Lowest level of a polyomino of 18 squares with attractive walls

· A B C · ·
· D E F · ·
· G H I J K
· L M N O ·
P Q · · R ·

In the union of these 18 unit squares, a particle has the energy ∫|∇ψ|² + ∮αψ², so that ∂ψ/∂n + αψ = 0 on the boundary. Here α = −2 on every wall. Bound the lowest eigenvalue λ, in the continuum. How does λ respond to a change of one wall?

Bounds are rounded outwards (lower ones down, upper ones up). Gaps come from the printed bounds.

A constant ψ gives λ ≤ (−2×24)/18 = −8/3. Along a straight run of squares, the energy per unit probability is at least the lowest level of an interval with the same length and end coefficients.

direction | runs | length | α at the ends | level ≥
along x | ABC, DEF | 3 | −2, −2 | −4.039
along x | GHIJK | 5 | −2, −2 | −4.001
along x | LMNO | 4 | −2, −2 | −4.006
along x | PQ | 2 | −2, −2 | −4.266
along x | R | 1 | −2, −2 | −5.757
along y | ADGLQ | 5 | −2, −2 | −4.001
along y | BEHM, CFIN | 4 | −2, −2 | −4.006
along y | JOR | 3 | −2, −2 | −4.039
along y | K, P | 1 | −2, −2 | −5.757

No square's two runs are cheaper than P's, so slicing gives λ ≥ −10.023.

From above, try a piecewise bilinear ψ with these corner values:

 ·  0  0  0  0  ·  ·
 ·  0  0  0  0  ·  ·
 ·  0  0  0  0  0  0
 ·  0  0  0  0  0  0
15  1  0  0  0  0  ·
15  2  3  ·  0  0  ·

Summed over A to R, ∫|∇ψ|² = (0 + 0 + 0 + 0 + 0 + 0 + 0 + 0 + 0 + 0 + 0 + 4 + 0 + 0 + 0 + 1096 + 28 + 0)/6 = 188 and ∫ψ² = (0 + 0 + 0 + 0 + 0 + 0 + 0 + 0 + 0 + 0 + 0 + 4 + 0 + 0 + 0 + 2998 + 94 + 0)/36 = 86. The integral of ψ² is 1204/3 where α = −2. So λ ≤ −922/129 ≤ −7.147.

Hersch's method gives each shared edge its own number p, and adds p∫ψ² over that edge to the energy on one side and −p∫ψ² on the other, which changes nothing in total. Each square then separates into intervals with these Robin coefficients at their ends (α at walls), and λ is at least the lowest square's level. The table gives each interval's two coefficients and its ground state, with rounded constants and coordinates measured within the square, and adds up the exact levels, each rounded down.

square | x ends: ground state | y ends: ground state | level ≥
A | (−2, 2): exp(−2x) | (−2, −2): cosh(2.40y − 1.2) | −4.000 − 5.757 = −9.757
B | (−2, 1.2): cosh(2.02(1−x) + 0.68) | (−1.9, −2): cosh(2.36y − 1.1) | −4.073 − 5.570 = −9.643
C | (−1.2, −2): cosh(2.18x − 0.62) | (−1.4, −2): cosh(2.22y − 0.74) | −4.766 − 4.928 = −9.694
D | (−2, 2): exp(−2x) | (−2.3, 2): cosh(2.30(1−y) + 1.3) | −4.000 − 5.305 = −9.305
E | (−2, 2): exp(−2x) | (−2.3, 1.9): cosh(2.30(1−y) + 1.2) | −4.000 − 5.311 = −9.311
F | (−2, −2): cosh(2.40x − 1.2) | (−1.9, 1.4): cosh(1.91(1−y) + 0.93) | −5.757 − 3.660 = −9.417
G | (−2, 1.9): cosh(2.00(1−x) + 1.8) | (−2.3, 2.3): exp(−2.3y) | −4.008 − 5.290 = −9.298
H | (−1.9, 2.4): sinh(1.89(1−x) + 1.1) | (−2.4, 2.3): cosh(2.40(1−y) + 1.9) | −3.571 − 5.765 = −9.336
I | (−2.4, 1.1): cosh(2.41(1−x) + 0.49) | (−1.9, 1.9): exp(−1.9y) | −5.830 − 3.610 = −9.440
J | (−1.1, −2): cosh(2.17x − 0.56) | (−1.5, −2): cosh(2.24y − 0.81) | −4.697 − 5.026 = −9.723
K | (2, −2): exp(2x) | (−2, −2): cosh(2.40y − 1.2) | −4.000 − 5.757 = −9.757
L | (−2, 2.4): sinh(1.99(1−x) + 1.2) | (−2.4, 2.3): cosh(2.40(1−y) + 1.9) | −3.973 − 5.765 = −9.738
M | (−2.4, 2.3): cosh(2.40(1−x) + 1.9) | (−2, 2.4): sinh(1.99(1−y) + 1.2) | −5.765 − 3.973 = −9.738
N | (−2.3, 1.9): cosh(2.30(1−x) + 1.2) | (−2, 1.9): cosh(2.00(1−y) + 1.8) | −5.311 − 4.008 = −9.319
O | (−1.9, −2): cosh(2.36x − 1.1) | (−2, 1.5): cosh(2.01(1−y) + 0.96) | −5.570 − 4.042 = −9.612
P | (−2, 2): exp(−2x) | (−2, −2): cosh(2.40y − 1.2) | −4.000 − 5.757 = −9.757
Q | (−2, −2): cosh(2.40x − 1.2) | (−2, 2.4): sinh(1.99(1−y) + 1.2) | −5.757 − 3.973 = −9.730
R | (−2, −2): cosh(2.40x − 1.2) | (−2, 2): exp(−2y) | −5.757 − 4.000 = −9.757

Hence λ ≥ −9.757, set by A, K, P and R. Subdividing tightens this. Each row below uses the optimal p on its grid for the lower bound, and Rayleigh–Ritz with piecewise biquadratic functions for the upper one. Graded parts grow as 1:3:5:… from both ends.

parts per side | numbers p | functions | lower | upper | gap/(−upper) | time
1 | 24 | 97 | −9.756 | −9.639 | 1.2% | 7 ms
2 equal | 120 | 337 | −9.734 | −9.708 | 0.27% | 20 ms
4 graded | 528 | 1249 | −9.7251 | −9.7193 | 0.060% | 50 ms
8 graded | 2208 | 4801 | −9.7225 | −9.7212 | 0.013% | 0.2 s
16 graded | 9024 | 18817 | −9.72172 | −9.72143 | 0.0030% | 0.9 s

With a single wall changed, the same two methods give these enclosures of λ, for seven of the 14 walls.

wall | α | lower | upper
bottom of MN | −2 → 0 | −9.722 | −9.721
left of R | −2 → 0 | −9.722 | −9.721
right of K | −2 → 0 | −9.722 | −9.721
bottom of R | −2 → 0 | −9.722 | −9.721
right of CF | −2 → 0 | −9.722 | −9.721
bottom of PQ | −2 → 0 | −9.708 | −9.706
left of P | −2 → 0 | −9.708 | −9.706